Barta's bound for the XXZ model on a polyhedron of 4 triangles, 4 pentagons and 4 hexagons

For 18 spins 1/2, H = Σ (−SᵢˣSⱼˣ − SᵢʸSⱼʸ − 0.5 SᵢᶻSⱼᶻ) over 28 bonds: the path 1–2–…–18, 1–6, 1–9, 2–6, 3–11, 4–14, 5–7, 8–15, 10–17, 12–18, 13–18, 16–18. Bound the lowest energy E with total Sᶻ = 0, and the step from E to the lowest energy with Sᶻ = 1.

Bounds are rounded outwards (lower ones down, upper ones up) unless marked “about”, and the stars' minima are rounded down. Errors and the step's range come from the printed bounds.

Every exchange element is −1/2, though the graph has odd loops, so E ≥ min Hψ/ψ for any ψ > 0 on the 48,620 configurations with 9 spins down. If a counts antiparallel bonds, ψ = 1 has Hψ/ψ = −3.5 − 0.25a. As a is at most 24 and averages 28×2×9×9/(18×17) = 252/17, −9.5 ≤ E ≤ −7.205.

Take ψ = tᵃ with t = 1.07. Exchanging an antiparallel bond's spins adds −½t^(the change in a) to the diagonal energy. The worst configuration at each a:
a | configurations | down spins of the worst | Hψ/ψ
24 | 4 | {1,3,5,6,8,10,12,14,16} | 2.5 − ½(4t⁻¹ + 8t⁻² + 12t⁻⁴) ≥ −7.441
23 | 16 | {1,2,3,5,8,10,12,14,16} | 2.25 − ½(t + 3t⁻¹ + 9t⁻² + t⁻³ + 9t⁻⁴) ≥ −7.459
22 | 56 | {1,3,4,6,8,10,12,13,16} | 2 − ½(3 + 4t⁻¹ + 10t⁻² + 2t⁻³ + 3t⁻⁴) ≥ −7.697
21 | 240 | {1,2,4,5,8,10,12,13,16} | 1.75 − ½(6 + 5t⁻¹ + 7t⁻² + t⁻³ + 2t⁻⁴) ≥ −7.815
20 | 914 | {3,5,6,9,10,12,13,15,16} | 1.5 − ½(9 + 6t⁻¹ + 4t⁻² + t⁻⁴) ≥ −7.933
19 | 2144 | {2,4,5,8,9,10,12,13,16} | 1.25 − ½(t² + t + 9 + 3t⁻¹ + 4t⁻² + t⁻³) ≥ −7.915
18 | 3824 | {3,6,7,9,10,11,13,14,16} | 1 − ½(2t² + t + 9 + 4t⁻¹ + 2t⁻²) ≥ −7.923
17 | 5616 | {1,3,4,5,8,9,12,13,16} | 0.75 − ½(t⁴ + t² + 2t + 9 + 2t⁻¹ + t⁻² + t⁻³) ≥ −7.828
16 | 7032 | {1,5,6,10,11,12,14,15,16} | 0.5 − ½(2t⁴ + 4t + 10) ≥ −7.951
15 | 7088 | {1,3,4,5,9,11,12,15,16} | 0.25 − ½(6t² + 4t + 5) ≥ −7.825
14 | 7360 | {1,6,7,10…15} | −½(2t⁴ + 2t³ + 2t² + 2t + 6) ≥ −7.751
13 | 5200 | {1,4,5,9,10,11,12,14,15} | −0.25 − ½(t⁴ + t³ + 7t² + 2t + 2) ≥ −7.596
12 | 4528 | {2,3,6,7,8,11,12,15,16} | −0.5 − ½(4t⁴ + 4t² + 4t) ≥ −7.552
11 | 2240 | {1,4,5,9…14} | −0.75 − ½(3t⁴ + 2t³ + 4t² + 2t) ≥ −7.302
10 | 1568 | {5…13} | −1 − ½(4t⁴ + 2t³ + 2t² + 2t) ≥ −7.062
9 | 336 | {3,4,5,7…12} | −1.25 − ½(5t⁴ + 3t³ + t²) ≥ −6.938
8 | 396 | {1,5…12} | −1.5 − ½(4t⁴ + 2t³ + 2t²) ≥ −6.492
6 | 56 | {1…6,9,10,11} | −2 − ½(4t⁴ + t³ + t²) ≥ −5.807
4 | 2 | {1…9} | −2.5 − ½(4t⁴) ≥ −5.122
So E ≥ −7.951. Raising t worsens the row a = 16, and lowering it a = 20. Numerically, those values of a hold 17% and 5.1% of the true state's weight.

For comparison, a star of d bonds with Sᶻ = m has its lowest level at −Δ/4 − ½√((d+1)²/4 + (Δ² − 1)m²) if |m| ≤ (d − 1)/2, where Δ = −0.5 is the zz coupling. Its polarized states, at Δd/4, lie higher. H is half the sum of the stars of 3 and 4 bonds around every site, with the minima 0.125 − 4/4 and 0.125 − ½√(2.5² − 0.75×0.5²), so E ≥ ½(−16×0.875 − 2×1.107) = −8.107.

The eigenvector certifies −7.41882 ≤ E ≤ −7.41881. Barta's and Rayleigh's bounds, each optimized, with parameters counted after symmetry and errors relative to that upper end:
  tᵃ (1 parameter, 0.1 s): −7.942 (7.1%) and −7.376 (0.58%)
  a factor per bond (5 parameters, 0.1 s): −7.904 (6.5%) and −7.381 (0.51%)
  + pairs at distance 2 (12 parameters, 0.4 s): −7.613 (2.6%) and −7.4110 (0.11%)
  + all pairs (22 parameters, 1 s): −7.473 (0.73%) and −7.41842 (0.0053%)
Rayleigh's best t is about 1.111, and at its unrounded value Barta's bound is about −8.2.

With 8 spins down, such functions give [−7.429, −7.36756]. So by them alone the step lies between −7.429 + 7.41842 = −0.01058 and −7.36756 + 7.473 = 0.10544, which doesn't even show its sign. That sector's eigenvector certifies [−7.36800, −7.36799], and the two eigenvectors narrow the difference to [0.05081, 0.05083].